Four polarized electrons on a sphere around a monopole

Four polarized electrons move on a continuous sphere of radius R = 1 bohr, pierced evenly by eight flux quanta (all Landau levels, no Zeeman term). In units of R and ħ²/mR², and with kinetic momenta π, H = Σ½πᵢ² + ΣV over six pairs, with V = 1/r along the chord r. E is the lowest level with L = 0.

Bounds are rounded outwards (lower ones down, upper ones up). Gaps come from the printed numbers.

Shells l = 4, 5, 6, 7, … have energies 2, 7, 13, 20, … This symmetry first occurs in the configuration (4)⁴, and has 1, 1, 4, 1, 2, 4, 1, … multiplets at kinetic energies 8, 13, 18, 19, 23, 24, 26, … So r ≤ 2 gives E ≥ 8 + 6 × 0.5 = 11.

In Legendre polynomials 1/r = ΣPₖ and r = 4/3 − (4/5)P₁ − (4/21)P₂ − (4/45)P₃ − (4/77)P₄ − … By exchange symmetry and angular momentum J, that state and the first of some other symmetries have these numbers of pairs.
pair | J | ⟨1/r⟩ = ⟨P₀⟩ + ⟨P₁⟩ + … | ⟨r⟩ | L = 0 | L = 3 | L = 5 | L = 7
(4)², antisymmetric | 1 | 1 − 19/25 + 119/275 − 49/275 + 7/143 + … = 228/425 | 3024/1615 | 11/15 | 5/6 | 8/15 | 1/10
(4)², antisymmetric | 3 | 1 − 14/25 + 334/3025 + 191/3025 − 73/1573 + … ≈ 0.57654 | 1.7568 | 1372/495 | 47/33 | 322/165 | 628/495
(4)², antisymmetric | 5 | 1 − 1/5 − 133/605 + 49/605 + 581/20449 + … ≈ 0.67882 | 1.5269 | 5/9 | 13/6 | 47/39 | 529/234
(4)², antisymmetric | 7 | 1 + 8/25 − 392/3025 − 392/3025 − 784/20449 + … ≈ 1.0171 | 1.1157 | 64/33 | 52/33 | 991/429 | 339/143
For L = 0, first order is 8 + 1 × (0.3934 + 1.5980 + 0.3771 + 1.9726), so E ≤ 12.342. Bazley's V ≥ Π(ΠV⁻¹Π)⁻¹Π, with Π projecting on this configuration, puts 1/⟨r⟩ for ⟨1/r⟩, giving 8 + 1 × (0.3916 + 1.5777 + 0.3638 + 1.7383) ≈ 12.071. The untouched levels start at 13, so E ≥ 12.071.

Projecting V + c on all products under a kinetic cut leaves the others above cut − 6c. For example 1/(V + 3.1) ≈ 0.252 − 0.0439P₁ − 0.0309P₂ − 0.0231P₃ − … Against Rayleigh–Ritz there, relative to the Coulomb shift 4.31:
cut | multiplets | c | lower | upper | gap | time
18 | 2 | 0.9 | 12.253 | 12.320 | 1.6% | 0.11 s
24 | 9 | 1.9 | 12.286 | 12.312 | 0.60% | 0.34 s
31 | 23 | 3.1 | 12.298 | 12.309 | 0.26% | 1.7 s
At the last cut c = 0 would give 12.285. Altogether 12.298 ≤ E ≤ 12.309. In the trial state's main configurations, the projected (and trial) state has weight 0.996 (0.995) in (4)⁴ and 0.004 (0.004) in (4)³(5), and its pairs average P₁ ≈ −0.268 (−0.268), P₂ ≈ 0.020 (0.019) and P₃ ≈ −0.020 (−0.020).

The same method encloses those other symmetries' lowest levels.
symmetry | first in | first order | lowest level | against E
L = 3 | (4)⁴ | 8 + 1 × (0.4471 + 0.8211 + 1.4708 + 1.6027) ≈ 12.342 | [12.307, 12.320] | order undecided
L = 5 | (4)⁴ | 8 + 1 × (0.2861 + 1.1251 + 0.8181 + 2.3495) ≈ 12.579 | [12.514, 12.530] | 0.205 to 0.232 above
L = 7 | (4)⁴ | 8 + 1 × (0.0536 + 0.7314 + 1.5346 + 2.4112) ≈ 12.731 | [12.664, 12.678] | 0.355 to 0.380 above